Handy–Bessis bounds for a planar rotor in the potential 4 cos φ + 3 cos 2φ

A planar rotor has H = n² + V in units of its rotational constant, with V = 4 cos φ + 3 cos 2φ and n = −i d/dφ on functions of period 2π. V has local minima of −3.67 at φ ≈ ±1.91; a local maximum of −1.00 at φ = π; a local maximum of 7.00 at φ = 0. Bound the lowest level, E₀.

Bounds, including derived ones, are rounded outwards (lower ones down, upper ones up). Widths come from the printed numbers.

The lowest state has no node, so cₜ = ∫ψ cos tφ dφ are the moments of a positive measure. For a test function h, (H − E)h = R with
  R = −h″ + (4 cos φ + 3 cos 2φ − E)h.
At E = E₀, ∫Rψ dφ = 0. Taking h = cos tφ gives
  1.5cₜ₊₂ + 2cₜ₊₁ + [t² − E]cₜ + 2cₜ₋₁ + 1.5cₜ₋₂ = 0
With c₀ = 1, in terms of E and c₁,
  c₂ = (E − 4c₁)/3
  c₃ = (−12 − 4E + c₁ + 6Ec₁)/9
  c₄ = (21 − 8E + 6E² + 56c₁ − 48Ec₁)/27
  c₅ = (564 + 140E − 48E² − 215c₁ − 126Ec₁ + 36E²c₁)/81
  c₆ = (−3840 + 397E − 432E² + 36E³ − 4228c₁ + 5232Ec₁ − 432E²c₁)/243

Their Toeplitz matrix must be positive. Where that fails, some h has R > 0, which the integral above forbids at E₀. At E = −2.2,
  h = 61 − 42 cos φ − 15 cos 2φ + 10 cos 3φ + cos 4φ
  h″ = 42 cos φ + 60 cos 2φ − 90 cos 3φ − 16 cos 4φ
  R = 27.7 + 31.6 cos φ + 27.5 cos 2φ + 21 cos 3φ + 15.7 cos 4φ + 17 cos 5φ + 1.5 cos 6φ
R is positive, with minimum 0.74 at φ ≈ ±1.93. As h > 0 too, the local energy E + R/h exceeds E, and E₀ > −2.2 (Barta).
At E = −2.054,
  h = 1042000 − 836000 cos φ − 296000 cos 2φ + 167000 cos 3φ + 7000 cos 4φ − 10000 cos 5φ + cos 6φ
  h″ = 836000 cos φ + 1184000 cos 2φ − 1503000 cos 3φ − 112000 cos 4φ + 250000 cos 5φ − 36 cos 6φ
  R = 24268 + 19356 cos φ + 6516 cos 2φ − 982 cos 3φ − 3620.5 cos 4φ − 6038 cos 5φ − 9461.946 cos 6φ − 14998 cos 7φ + 1.5 cos 8φ
R is positive, with minimum 1600 at φ ≈ ±2.71. Also h > 0, so E₀ > −2.054.
At E = −1.8,
  h = −1150 + 1000 cos φ + 340 cos 2φ − 200 cos 3φ − cos 4φ
  h″ = −1000 cos φ − 1360 cos 2φ + 1800 cos 3φ + 16 cos 4φ
  R = 440 + 80 cos φ + 120.5 cos 2φ + 18 cos 3φ + 92.2 cos 4φ − 302 cos 5φ − 1.5 cos 6φ
R is positive, with minimum 35 at φ ≈ ±2.47. Here h < 0, so the local energy E + R/h is below E, and E₀ < −1.8.
At E = −2.033,
  h = −619000 + 504000 cos φ + 176000 cos 2φ − 100000 cos 3φ − 4000 cos 4φ + 6000 cos 5φ + cos 6φ
  h″ = −504000 cos φ − 704000 cos 2φ + 900000 cos 3φ + 64000 cos 4φ − 150000 cos 5φ − 36 cos 6φ
  R = 13573 + 10632 cos φ + 6808 cos 2φ + 5700 cos 3φ + 3869.5 cos 4φ + 4200 cos 5φ + 6038.033 cos 6φ + 9002 cos 7φ + 1.5 cos 8φ
R is positive, with minimum 670 at φ ≈ ±1.43. Here h < 0, so the local energy E + R/h is below E, and E₀ < −2.033.
The table has the best bounds found as more moments are used, each with an exactly checked h. Diagonalization guides the search for E. The interval's width is relative to the first excitation energy, E₁ − E₀ ≈ 0.707.

moments up to | largest parity block | E₀ | width | seconds
harmonic 2 | 2 | [−3.68, 7.03] | 15 | 0.02
harmonic 4 | 3 | [−2.73, −0.65] | 2.9 | 0.02
harmonic 6 | 4 | [−2.17, −1.88] | 0.41 | 0.02
harmonic 8 | 5 | [−2.051, −2.035] | 0.023 | 0.03
harmonic 10 | 6 | [−2.04345, −2.04302] | 6.1×10⁻⁴ | 0.03
harmonic 12 | 7 | [−2.0432412, −2.0432342] | 9.9×10⁻⁶ | 0.04
harmonic 14 | 8 | [−2.043237750, −2.043237672] | 1.1×10⁻⁷ | 0.04

Let E* be the lowest level for V = 4 cos φ + 1.5 cos 2φ. With test functions h,
  R = −h″ + (4 cos φ + 1.5 cos 2φ − E)h
  0.75cₜ₊₂ + 2cₜ₊₁ + [t² − E]cₜ + 2cₜ₋₁ + 0.75cₜ₋₂ = 0
  c₂ = (2E − 8c₁)/3
  c₃ = (−24 − 16E + 43c₁ + 12Ec₁)/9
  c₄ = (165 + 32E + 24E² − 32c₁ − 192Ec₁)/27
At E = −2.14,
  h = 159 − 166 cos φ + 15 cos 2φ + 10 cos 3φ − cos 4φ
  h″ = 166 cos φ − 60 cos 2φ − 90 cos 3φ + 16 cos 4φ
  R = 19.51 + 27.76 cos φ + 17.85 cos 2φ + 14.9 cos 3φ + 13.11 cos 4φ + 5.5 cos 5φ − 0.75 cos 6φ
R is positive, with minimum 0.59 at φ ≈ ±2.23. Also h > 0, so E* > −2.14.
At E = −2.1,
  h = −111.6 + 125 cos φ − 11 cos 2φ − 7 cos 3φ + cos 4φ
  h″ = −125 cos φ + 44 cos 2φ + 63 cos 3φ − 16 cos 4φ
  R = 7.39 + 7.6 cos φ + 2.25 cos 2φ − 3.95 cos 3φ − 4.15 cos 4φ − 3.25 cos 5φ + 0.75 cos 6φ
R is positive, with minimum 0.19 at φ ≈ ±1.60. Here h < 0, so the local energy E + R/h is below E, and E* < −2.1.
Moments up to harmonic 14 put E* in [−2.117951289, −2.117951288], and E* − E₀ in [−0.074713617, −0.074713538].